How many s, p, d and f electrons does Fm⁶⁷⁺ have?

Fm⁶⁷⁺ (arsenic-like fermium) has 33 electrons and a fixed nucleus, with H = Σᵢ(−½∇ᵢ² − 100/rᵢ) + W (continuum, nonrelativistic, atomic units), where W sums 1/rᵢⱼ over 528 pairs. Let n count the electrons with orbital angular momentum l. Bound ⟨n⟩ in an exact ground state, of energy E.

Bounds are rounded outwards (lower ones down, upper ones up). The gap and percentages come from the printed numbers.

The Hartree–Fock determinant [Ar] 3d¹⁰ 4s² 4p³ ⁴S° gives E ≤ −27315. So for any number t, a lower bound L on H + tn gives, in the ground state, t⟨n⟩ ≥ L − E ≥ L + 27315. Smearing the 33 electrons to Gaussians of width s lowers their repulsion, and their difference from a screening charge (charges q shaped like exp(−r²/a²)) has a positive Coulomb energy. Dropping that square gives Onsager's inequality W ≥ Σᵢu(rᵢ) − D, with u(r) = maxₛ[Σq erf(r/√(a² + s²))/r − 1/(√(2π)s)] and D = ΣΣqq′/√(π(a² + a′²)). That leaves independent electrons, whose lowest levels we add up. At t = 0, (q, a) = (1.6, 0.014), (5.2, 0.039), (16.9, 0.1), (9.3, 0.23) gives D ≤ 4105.48 (the unrounded sum of self-energies near 72.9, 277, 1139, 150 and cross terms near 227, 302, 72.9, 924, 234, 707). At a few radii, with one term for each Gaussian and the smeared electron's self-energy last, adding the terms as rounded:

r | best s | u(r) | screened charge 100 − ru
0.01 | 0.010 | 94 + 143 + 189 + 46 − 40 = 432 | 95.7
0.02 | 0.013 | 69 + 132 + 187 + 45 − 31 = 402 | 92.0
0.05 | 0.022 | 31.8 + 92.1 + 172.4 + 44.7 − 18.1 = 322.9 | 83.9
0.1 | 0.036 | 16.0 + 51.6 + 138.0 + 42.5 − 11.1 = 237.0 | 76.3
0.2 | 0.071 | 8.0 + 26.0 + 82.7 + 35.3 − 5.6 = 146.4 | 70.7
0.5 | 0.21 | 3.20 + 10.39 + 33.72 + 18.17 − 1.90 = 63.58 | 68.2

Lower bounds on the filled levels of −½∇² − 100/r + u are 1s² −4583.56, 2s² −944.29, 2p⁶ −923.77, 3s² −354.00, 3p⁶ −344.02, 3d¹⁰ −325.37, 4s² −180.70, 4p³ −176.07, so E ≥ −23513.75 − 4105.48 ≥ −27620. That gap, 305 or 1.1% of the upper bound's size, gets divided by t, so t can't be small, while a large t distorts the atom.

The term tn shifts every level of one l by t, so t > 0 bounds the count from below and t < 0 from above. Each time the screening is refitted and the levels are refilled. An l that the determinant leaves empty is only lowered. The table has the best t of a round series, and, if that gives information, a smaller and a larger one.

l | t | L | count
s | 100 | −27010 | ≥ 3.0
s | 200 | −26445 | ≥ 4.3
s | 500 | −25245 | ≥ 4.1
s | −100 | −28486 | ≤ 11.8
s | −200 | −29583 | ≤ 11.4
s | −500 | −35314 | ≤ 16.0
p | 70 | −26755 | ≥ 8.0
p | 150 | −25795 | ≥ 10.1
p | 300 | −24722 | ≥ 8.6
p | −100 | −29310 | ≤ 20.0
p | −200 | −31060 | ≤ 18.8
p | −500 | −39095 | ≤ 23.6
d | 70 | −26920 | ≥ 5.6
d | 150 | −26120 | ≥ 7.9
d | 300 | −25922 | ≥ 4.6
d | −70 | −28619 | ≤ 18.7
d | −150 | −29819 | ≤ 16.7
d | −300 | −32808 | ≤ 18.4
f | −70 | −27869 | ≤ 8.0
f | −150 | −28269 | ≤ 6.4
f | −300 | −30458 | ≤ 10.5

With the s levels raised by 200, (q, a) = (1.6, 0.014), (5.6, 0.04), (15.7, 0.1), (10.1, 0.24) gives D ≤ 4005.37 and, per electron, the lower bounds 1s² −4387.58, 2p⁶ −927.79, 2s² −748.32, 3p⁶ −346.91, 3d¹⁰ −328.68, 4p⁶ −177.21, 4d −169.12, so H + tn ≥ −22439.18 − 4005.37 ≥ −26445. Compared with t = 0, the filling has 3 more in 4p and 1 more in 4d, with 2 fewer in 3s and 2 fewer in 4s. Hence the s count is ≥ (−26445 + 27315)/200 ≥ 4.3.

With the p levels raised by 150, (q, a) = (1.6, 0.014), (5.5, 0.04), (16.3, 0.1), (9.6, 0.22) gives D ≤ 4142.42 and, per electron, the lower bounds 1s² −4581.77, 2s² −942.68, 2p⁶ −772.04, 3s² −353.13, 3d¹⁰ −324.33, 3p⁶ −193.11, 4s² −180.30, 4d³ −167.36, so H + tn ≥ −21652.04 − 4142.42 ≥ −25795. Compared with t = 0, the filling has 3 more in 4d, with 3 fewer in 4p. Hence the p count is ≥ (−25795 + 27315)/150 ≥ 10.1.

With the d levels raised by 150, (q, a) = (1.5, 0.014), (6.2, 0.04), (17.5, 0.11), (7.7, 0.24) gives D ≤ 4069.01 and, per electron, the lower bounds 1s² −4585.69, 2s² −946.05, 2p⁶ −925.44, 3s² −354.68, 3p⁶ −344.79, 4s² −181.08, 3d¹⁰ −176.48, 4p³ −176.46, so H + tn ≥ −22050.56 − 4069.01 ≥ −26120. The filling is that of t = 0. Hence the d count is ≥ (−26120 + 27315)/150 ≥ 7.9.

Taking the best rows, and that each count lies between 0 and 33:

l | determinant | certified
s | 2 + 2 + 2 + 2 | 4.3 to 11.4
p | 6 + 6 + 3 | 10.1 to 18.8
d | 10 | 7.9 to 16.7
f | 0 | 0.0 to 6.4

The lower bounds account for 22.3 of the 33 electrons, or 68%. The table shows a positive mean count for s, p and d, and leaves that open for f.